Slicing a valley into transverse oscillators

(a) A particle in two dimensions has H = −∇² + V with V = (x⁴/2 + 4)²y² (ħ²/2m = 1). E₀ is its lowest energy. Bound E₀ from below by solving for y at fixed x, and from above by a trial state.
(b) As in (a), with V = (2x⁴ + 4)²y².
(c) As in (a), with V = (3x⁴ + 4)²y².

Bounds are rounded outwards (lower ones down, upper ones up). Gaps and percentages come from the rounded numbers as printed.

(a) At fixed x the y oscillator has energy at least x⁴/2 + 4. So E₀ is at least the lowest level of a particle on the line, for which now V = x⁴/2 + 4. That confines, though the valley's floor is flat. Its ground state is even, so work on x > 0. For real W(x), integrating ‖ψ′ + Wψ‖² by parts gives H = A†A + U, with A = d/dx + W and U = V + W′ − W² (W(0) = 0 leaves no boundary term). As A†A ≥ 0, E₀ ≥ inf U, and a number lies under U if the difference can be written with no negative term.

With W = ax, U = x⁴/2 − a²x² + a + 4, and inf U is largest near a = 0.793. For W = 2x/3,
  W′ = 2/3 and W² = 4x²/9
  U = x⁴/2 − 4x²/9 + 14/3
  U − 370/81 = x⁴/2 − 4x²/9 + 8/81 = (1/2)(x² − 4/9)² ≥ 0
so E₀ ≥ 370/81 > 4.567.

With W = bx² + ax, U = (1/2 − b²)x⁴ − 2abx³ − a²x² + 2bx + a + 4, and inf U is largest near a = 0.750 and b = 0.250. For W = x²/4 + 3x/4,
  W′ = x/2 + 3/4 and W² = x⁴/16 + 3x³/8 + 9x²/16
  U = 7x⁴/16 − 3x³/8 − 9x²/16 + x/2 + 19/4
  U − 19/4 = 7x⁴/16 − 3x³/8 − 9x²/16 + x/2 = x(x − 1)²(7x/16 + 1/2) ≥ 0
so E₀ ≥ 19/4 = 4.75.

Upper bound, in the plane. Under ψ², let x and y be independent Gaussians with variances α and β, and means 0. The Gaussian has ⟨H⟩ = 1/(4α) + 1/(4β) + β(105α⁴/4 + 12α² + 16), and α = 3/8 and β = 1/8 give E₀ ≤ 2/3 + 2 + 298297/131072 < 4.943.

So 4.750 ≤ E₀ ≤ 4.943, a gap of 4.0% of the zero-point energy. Numerically (uncertified) E₀ ≈ 4.8520. On the same scale the lower bounds 4.567 and 4.750 miss it by 5.9% and 2.1%, and the upper by 1.9%. The problem on the line has its level near 4.8416, so slicing causes 10% of the best lower bound's miss.

(b) At fixed x the y oscillator has energy at least 2x⁴ + 4. So E₀ is at least the lowest level of a particle on the line, for which now V = 2x⁴ + 4. That confines, though the valley's floor is flat.

With W = ax, U = 2x⁴ − a²x² + a + 4, and inf U is largest near a = 1.26. For W = 4x/3,
  W′ = 4/3 and W² = 16x²/9
  U = 2x⁴ − 16x²/9 + 16/3
  U − 400/81 = 2x⁴ − 16x²/9 + 32/81 = 2(x² − 4/9)² ≥ 0
so E₀ ≥ 400/81 > 4.93.

With W = bx² + ax, U = (2 − b²)x⁴ − 2abx³ − a²x² + 2bx + a + 4, and inf U is largest near a = 1.19 and b = 0.500. For W = 2x²/5 + 6x/5,
  W′ = 4x/5 + 6/5 and W² = 4x⁴/25 + 24x³/25 + 36x²/25
  U = 46x⁴/25 − 24x³/25 − 36x²/25 + 4x/5 + 26/5
  U − 823/160 = x(x − 3/4)²(46x/25 + 9/5) + (9/40)(x − 1/2)² + x/80 ≥ 0
so E₀ ≥ 823/160 > 5.14.

Upper bound, in the plane. The Gaussian has ⟨H⟩ = 1/(4α) + 1/(4β) + β(420α⁴ + 48α² + 16), and α = 1/4 and β = 1/10 give E₀ ≤ 1 + 5/2 + 1321/640 = 3561/640 < 5.57.

So 5.14 ≤ E₀ ≤ 5.57, a gap of 8.0% of the zero-point energy. Numerically (uncertified) E₀ ≈ 5.365. On the same scale the lower bounds 4.93 and 5.14 miss it by 8.1% and 4.2%, and the upper by 3.8%. The problem on the line has its level near 5.336, so slicing causes 13% of the best lower bound's miss.

(c) At fixed x the y oscillator has energy at least 3x⁴ + 4. So E₀ is at least the lowest level of a particle on the line, for which now V = 3x⁴ + 4. That confines, though the valley's floor is flat.

With W = ax, U = 3x⁴ − a²x² + a + 4, and inf U is largest near a = 1.44. For W = 3x/2,
  W′ = 3/2 and W² = 9x²/4
  U = 3x⁴ − 9x²/4 + 11/2
  U − 325/64 = 3x⁴ − 9x²/4 + 27/64 = 3(x² − 3/8)² ≥ 0
so E₀ ≥ 325/64 > 5.07.

With W = bx² + ax, U = (3 − b²)x⁴ − 2abx³ − a²x² + 2bx + a + 4, and inf U is largest near a = 1.36 and b = 0.612. For W = 2x²/3 + 4x/3,
  W′ = 4x/3 + 4/3 and W² = 4x⁴/9 + 16x³/9 + 16x²/9
  U = 23x⁴/9 − 16x³/9 − 16x²/9 + 4x/3 + 16/3
  U − 16/3 = 23x⁴/9 − 16x³/9 − 16x²/9 + 4x/3 = x(x − 2/3)²(23x/9 + 83/189) + (25/21)x(x − 44/45)² ≥ 0
so E₀ ≥ 16/3 > 5.33.

Upper bound, in the plane. The Gaussian has ⟨H⟩ = 1/(4α) + 1/(4β) + β(945α⁴ + 72α² + 16), and α = 1/5 and β = 1/9 give E₀ ≤ 5/4 + 9/4 + 2549/1125 = 12973/2250 < 5.77.

So 5.33 ≤ E₀ ≤ 5.77, a gap of 7.9% of the zero-point energy. Numerically (uncertified) E₀ ≈ 5.568. On the same scale the lower bounds 5.07 and 5.33 miss it by 8.9% and 4.3%, and the upper by 3.6%. The problem on the line has its level near 5.529, so slicing causes 16% of the best lower bound's miss.